Building the Kantorovich potential of three electrons on 11 sites of a kagome lattice

A finite lattice model has three electrons, at most one per site. Along two unit vectors at 60°, the sites are A (2,0), B (3,0), C (3,1), D (0,2), E (1,2), F (2,2), G (3,2), H (4,2), J (1,3), K (3,3), L (1,4):

    A B
       C
  D E F G H
     J   K
      L

The Coulomb pair energy 100/r is rounded to w = 100, 58, 50, 38, 33, 29, 28, 25 at squared distances r² = 1, 3, 4, 7, 9, 12, 13, 16. The mean occupations are ρ = A 0.15, B 0.15, C 0.2, D 0.35, E 0.3, F 0.25, G 0.25, H 0.2, J 0.4, K 0.3, L 0.45. A plan is a mixture of configurations (lists of occupied sites) with these means, and V is the least mean repulsion of any plan. No quantum state with these occupations has less.

The pair energies are
    B   C  D   E   F   G   H   J   K   L
A 100  58 50  58  50  38  29  38  28  28
B     100 38  50  58  50  38  38  33  29
C         38  58 100 100  58  50  50  38
D            100  50  33  25  58  28  38
E                100  50  33 100  38  50
F                    100  50 100  58  58
G                        100  58 100  50
H                             38 100  38
J                                 50 100
K                                     58

Given any potential u on the sites, call a configuration's repulsion minus its sum of u its net energy. If c is the lowest of the 165 net energies, averaging gives V ≥ c + Σ u_i ρ_i. Start from u = 0. The lowest configuration is AHL, so V ≥ c = 29 + 28 + 38 = 95.

If every lowest configuration has at most k electrons in a set S, but ρ(S) > k, raising u on S by δ gains δ(ρ(S) − k), until a fuller configuration ties. Each step scans many sets for an S with a large gain. It lists the configurations that are lowest, then one that ties with them soonest and its present net energy.
1. S = CEFGJKL has ρ = 2.15 but gets 1 from AHL. AKL has 2 there, at 114, so δ = 19. Now u = (0, 0, 19, 0, 19, 19, 19, 0, 19, 19, 19), c = 76, V ≥ 116.85.
2. S = DEFJ has ρ = 1.3 but gets at most 1 from AHL, AKL, CDL. DFK has 2 there, at 136 − 19 − 19 = 98, so δ = 22. Now u = (0, 0, 19, 22, 41, 41, 19, 0, 41, 19, 19), c = 54, V ≥ 123.45.
3. S = BEFGJL has ρ = 1.8 but gets 1 from CDL, DFK, DJK. BEK has 2 there, at 121 − 41 − 19 = 61, so δ = 7. Now u = (0, 7, 19, 22, 48, 48, 26, 0, 48, 19, 26), c = 47, V ≥ 129.05.
4. S = ABCFGH has ρ = 1.2 but gets at most 1 from BEK, BJK, CDL, DFK, DGL, DJK, EHL. DFH has 2 there, at 125 − 22 − 48 = 55, so δ = 8. Now u = (8, 15, 27, 22, 48, 56, 34, 8, 48, 19, 26), c = 39, V ≥ 130.65.
5. S = CEFGJ has ρ = 1.4 but gets 1 from BEK, BJK, CDL, DFH, DFK, DGL, EHL. EGL has 2 there, at 150 − 48 − 34 − 26 = 42, so δ = 3. Now u = (8, 15, 30, 22, 51, 59, 37, 8, 51, 19, 26), c = 36, V ≥ 131.85.
6. S = CFGHJKL has ρ = 2.05 but gets at most 2 from BEK, BJK, CDL, DFH, DFK, DGL, EGL, EHL. CJK has 3 there, at 150 − 30 − 51 − 19 = 50, so δ = 14. Now u = (8, 15, 44, 22, 51, 73, 51, 22, 65, 33, 40), c = 8, V ≥ 132.55.
7. S = AFJL has ρ = 1.25 but gets 1 from BJK, CDL, CJK, DFH, DFK, DGL, EGL, EHL. AGJ has 2 there, at 134 − 8 − 51 − 65 = 10, so δ = 2. Now u = (10, 15, 44, 22, 51, 75, 51, 22, 67, 33, 42), c = 6, V ≥ 133.05.
8. S = DEJ has ρ = 1.05 but gets 1 from AGJ, AHJ, AJK, BJK, CDL, CJK, DFH, DFK, DGL, EGL, EHL. DGJ has 2 there, at 149 − 22 − 51 − 67 = 9, so δ = 3. Now u = (10, 15, 44, 25, 54, 75, 51, 22, 70, 33, 42), c = 3, V ≥ 133.2.
9. S = ABCEF has ρ = 1.05 but gets at most 1 from AGJ, AHJ, AJK, BJK, CDL, CJK, DFH, DFK, DGJ, DGL, EGL, EHL. CEL has 2 there, at 146 − 44 − 54 − 42 = 6, so δ = 3. Now u = (13, 18, 47, 25, 57, 78, 51, 22, 70, 33, 42), c = 0, V ≥ 133.35.
10. S = DEJ has ρ = 1.05 but gets 1 from AGJ, AHJ, AJK, BJK, CDL, CEL, CJK, DFH, DFK, EGL, EHL. DGJ has 2 there, at 149 − 25 − 51 − 70 = 3, so δ = 3. Now u = (13, 18, 47, 28, 60, 78, 51, 22, 73, 33, 42), c = −3, V ≥ 133.5.
11. S = FJL has ρ = 1.1 but gets 1 from AGJ, AHJ, AJK, BJK, CDL, CEL, CJK, DFH, DFK, DGJ, EGL, EHL. DFL has 2 there, at 146 − 28 − 78 − 42 = −2, so δ = 1. Now u = (13, 18, 47, 28, 60, 79, 51, 22, 74, 33, 43), c = −4, V ≥ 133.6.

The lowest configurations can now be mixed into ρ, and such a plan attains the bound:
probability | configuration | repulsion | sum of u
0.15 | AGJ | 38 + 38 + 58 = 134 | 138
0.15 | BJK | 38 + 33 + 50 = 121 | 125
0.15 | EHL | 33 + 50 + 38 = 121 | 125
0.1 | CEL | 58 + 38 + 50 = 146 | 150
0.1 | DFK | 50 + 28 + 58 = 136 | 140
0.1 | DFL | 50 + 38 + 58 = 146 | 150
0.05 | CDL | 38 + 38 + 38 = 114 | 118
0.05 | CJK | 50 + 50 + 50 = 150 | 154
0.05 | DFH | 50 + 25 + 50 = 125 | 129
0.05 | DGJ | 33 + 58 + 58 = 149 | 153
0.05 | EGL | 50 + 50 + 50 = 150 | 154
Hence V = 0.15·134 + 0.15·121 + 0.15·121 + 0.1·146 + 0.1·136 + 0.1·146 + 0.05·114 + 0.05·150 + 0.05·125 + 0.05·149 + 0.05·150 = 133.6, which is 102.06 below the mean field, Σ_{i<j} w_ij ρ_i ρ_j = 235.66. Relative to that 102.06, the gap was 38% initially, 4.5% after step 3, 1.0% after step 6, 0.24% after step 9 and 0.098% after step 10.

Other starting points would have given:
trial potential | u, rounded | lowest | V ≥ | gap
the Hartree potential Σ_{j≠i} w_ij ρ_j | 126, 136, 168, 125, 181, 202, 180, 140, 179, 146, 136 | AGJ | 120.05 | 13%
the Fermi–Amaldi potential, 2/3 of Σ_{j≠i} w_ij ρ_j | 84, 91, 112, 84, 121, 135, 120, 93, 119, 97, 91 | AHJ | 123.35 | 10%
the potential of ρ less the one unit of charge nearest the site (its own first) | 72, 74, 94, 75, 111, 127, 105, 71, 119, 86, 88 | AGJ | 123.45 | 9.9%